Bounds on the spread of a 4a₁ hole in phosphine

Phosphine, PH₃, has three equal bonds from P, spaced evenly about the z axis at the polar angle ∠HPz, one of them in the yz plane. It has P–H = 1.43 Å and ∠HPz = 57°. Ĥ is the Coulomb Hamiltonian of 8 electrons (10 more are frozen) in 7 orbitals: 4a₁² 2e⁴ 5a₁² of Hartree–Fock (RHF) in cc-pVDZ, and the 3 virtual combinations closest to the STO-3G space. Its rounded integrals define a finite-basis problem, not the continuum one. Energies are in eV, with totals counted from E(RHF) = −342.470 Eh. The Fock levels are 4a₁ −23.20 (63% on P), 2e −14.02 (59% on H), 5a₁ −10.54 (86% on P), 3e 10.68 (59% on P) and 6a₁ 14.37 (51% on P). Percentages are uncertified weights of orbitals on sets of like atoms and, below, of vectors in excitations i → a of the RHF determinant (only the largest are listed).

ψ is the lowest of 260 ¹A′ states (in Cs). An electron is suddenly removed from 4a₁. Bound the probability F(t) that the ion is left less than t above ψ, from k Lanczos steps on the normalized hole state. Their diagonal and off-diagonal elements a_k and b_k are fixed by its first 2k energy moments (ψ comes from an untimed, verified diagonalization). Bounds are rounded outwards. Widths are taken from the printed bounds; other table entries, intermediate steps and diagnostics use unrounded values.

The 4a₁ spin orbital has occupation 0.9950, and its hole spreads over 404 ²A′ states with mean a₁ = 23.349, against Koopmans' 23.20. The variance, b₁² = 4.019², is 34% 2e 5a₁ → 3e, 18% 4a₁² → 6a₁ and 17% 2e² → 3e. By Cantelli, F(15) ≤ 4.019²/(4.019² + 8.349²) ≈ 0.189 and F(39) ≥ 15.651²/(4.019² + 15.651²) ≈ 0.938.

With a₂ = 33.017 and b₂ = 10.811, the orthonormal polynomials at t = 27 are p₁ = 3.651/4.019 = 0.9084 and p₂ = (−6.017×0.9084 − 4.019)/10.811 = −0.8773. So a line at 27 can hold at most 1/(1 + 0.9084² + 0.8773²) ≈ 0.386. It does so when the Lanczos matrix is extended to 3×3 with the diagonal element 27 − 10.811×0.9084/(−0.8773) ≈ 38.2, which gives the rounded weights 0.6033 at 20.6, 0.3854 at 27 and 0.0114 at 47. By the Chebyshev–Markov–Stieltjes inequalities, its weight below t, without and with that line, encloses the true one: F(27) is in [0.603, 0.989]. No gap is needed.

The chain goes on with (a, b) = (43.4, 11.5), (47.5, 20.9), …, and 32 steps take 6 ms. The table bounds F(t), and its last row the most that any cell of a fine partition of the energy axis can hold:
t | k = 1 | k = 2 | k = 4 | k = 8 | k = 16 | k = 32
15 | [0, 0.189] | [0, 0.068] | [0, 0.011] | [0, 0.005] | [0, 0.001] | [0, 0.001]
19 | [0, 0.461] | [0, 0.310] | [0, 0.177] | [0, 0.084] | [0, 0.001] | [0, 0.001]
21 | [0, 0.746] | [0, 0.705] | [0, 0.693] | [0.007, 0.671] | [0.523, 0.533] | [0.530, 0.531]
23 | [0, 0.993] | [0.040, 0.956] | [0.270, 0.844] | [0.445, 0.759] | [0.529, 0.549] | [0.530, 0.531]
25 | [0.144, 1] | [0.363, 0.979] | [0.488, 0.932] | [0.572, 0.859] | [0.752, 0.794] | [0.776, 0.777]
27 | [0.452, 1] | [0.603, 0.989] | [0.620, 0.984] | [0.651, 0.967] | [0.776, 0.836] | [0.812, 0.813]
31 | [0.783, 1] | [0.804, 0.999] | [0.862, 0.995] | [0.904, 0.992] | [0.961, 0.988] | [0.984, 0.985]
39 | [0.938, 1] | [0.948, 1] | [0.972, 0.999] | [0.983, 0.996] | [0.987, 0.992] | [0.988, 0.990]
any one line | ≤ 1 | ≤ 0.94 | ≤ 0.74 | ≤ 0.67 | ≤ 0.54 | ≤ 0.53

Diagonalization (uncertified) finds the main lines 0.53 at 20.54 (51% 4a₁ hole), 0.25 at 23.88 (38% 2e 5a₁ → 3e), 0.11 at 28.47 (46% 2e 5a₁ → 3e) and 0.062 at 29.77 (47% 2e² → 3e). By k = 32, at least 47% of the 4a₁ hole is provably outside its strongest line.

For each hole, the same bounds on F at a window's two ends bound the weight in it:
hole | occupation | a₁ | b₁ | k | heaviest Ritz line | window | weight in it
4a₁ | 0.995 | 23.35 | 4.02 | 32 | 0.530 at 20.54 | 19 to 23 | [0.529, 0.530]
2e | 0.988 | 14.39 | 3.87 | 32 | 0.960 at 13.64 | 12 to 16 | [0.959, 0.960]
5a₁ | 0.993 | 10.70 | 3.89 | 32 | 0.968 at 10.02 | 8 to 12 | [0.967, 0.968]